A strict-correlation bound on the ground state of three electrons hopping on 7 sites of a square lattice

A finite lattice model has three spin-½ electrons, at most two per site. The sites are A (2,0), B (0,1), C (1,1), D (2,1), E (1,2), F (2,2), G (2,3):

      A
  B C D
    E F
      G

The gate-screened pair energy 100(1/r − 1/√(r² + 9)) is rounded to w = 68, 41, 22, 18, 11, 10 at squared distances r² = 1, 2, 4, 5, 8, 9. A pair on one site has w = 140. With n_i counting the particles on site i, the Hamiltonian is Ĥ = T + W, where W is the total repulsion and T hops with amplitude −t = −10 along the bonds AD, BC, CD, CE, DF, EF, FG. E₀ is its lowest eigenvalue.

Bounds are rounded outwards (lower ones down, upper ones up). Gaps come from the printed numbers.

The pair energies are
    A   B   C   D   E   F   G
A 140  18  41  68  18  22  10
B     140  68  22  41  18  11
C         140  68  68  41  18
D             140  41  68  22
E                 140  68  41
F                     140  68
G                         140

Upper bounds. Without hopping, the best configuration (list of occupied sites) is ABG, with repulsion 18 + 10 + 11 = 39, so E₀ ≤ 39. A trial vector from diagonalizing 147 states of least |S_z| gives E₀ ≤ 26.42, with ⟨n⟩ = A 0.82, B 0.91, C 0.08, D 0.17, E 0.01, F 0.15, G 0.85 (rounding makes them total 2.99). Gaps are relative to the 12.58 that hopping gains.

Lower bounds. For any potential u, Ĥ = (T + Σ u_i n_i) + (W − Σ u_i n_i). The first part describes free fermions, and is at least the sum of its lowest filled levels, which are rounded down here. The second is classical, and is at least its minimum over the 77 configurations.
1. Take u = 0. The filled levels sum to −2·23.35 − 10.00 = −56.70. The classical minimum is 39, at ABG. So E₀ ≥ −17.70 (gap 351%).
2. Take the mean field of the trial occupations, Σ_{j≠i} w_ij ⟨n_j⟩ + 70⟨n_i⟩, rounded and shifted: u = (7, 6, 41, 28, 16, 24, 0). The filled levels sum to −2·5.46 + 1.08 = −9.84. The classical minimum is 58 − 37 = 21, at ABF (tied with ACG and BDG). So E₀ ≥ 11.16 (gap 121%).
3. Maximize over u, which is Kohn–Sham theory with the strictly correlated functional, and round: u = (1, 0, 30, 17, 30, 20, 1). The filled levels sum to −2·7.87 − 3.13 = −18.87. The classical minimum is 58 − 21 = 37, at ABF (tied with ABG, ACG, AEG and BDG). So E₀ ≥ 18.13 (gap 66%).

Before u is rounded, mixtures of the free ground states and of the classical minima share one density, A 0.57, B 0.77, C 0.18, D 0.43, E 0.05, F 0.33, G 0.67 (uncertified). The determinant of the filled levels is itself a trial state, with energy at most 75.9, which is worse than not hopping at all. The gap of 8.29 has two sources: the trial vector lies 6.86 above step 3's sum of levels and 1.43 above its classical minimum. Eight of the vector's likeliest configurations are
configuration | repulsion W | Σu | W − Σu above its minimum | probability
ABG | 18 + 10 + 11 = 39 | 2 | 0 | 0.612
BDG | 22 + 11 + 22 = 55 | 18 | 0 | 0.148
ABF | 18 + 22 + 18 = 58 | 21 | 0 | 0.121
ACG | 41 + 10 + 18 = 69 | 32 | 0 | 0.063
BDF | 22 + 18 + 68 = 108 | 37 | 34 | 0.011
CDG | 68 + 18 + 22 = 108 | 48 | 23 | 0.0079
ACF | 41 + 22 + 41 = 104 | 51 | 16 | 0.0076
ABE | 18 + 18 + 41 = 77 | 31 | 9 | 0.0064

Changing the hopping, with u optimized anew and each gap relative to that hopping's gain:
t | E₀ ≥, with u = 0 | E₀ ≥, best u | E₀ ≤ | gap
1 | 33.3 | 38.8434 | 38.8520 | 5.8%
5 | 10.6 | 34.23 | 35.50 | 36%
10 | −17.7 | 18.13 | 26.42 | 66%
15 | −46.1 | −2.54 | 13.32 | 62%
50 | −244.5 | −175.10 | −142.12 | 18%
100 | −527.9 | −447.80 | −414.10 | 7.4%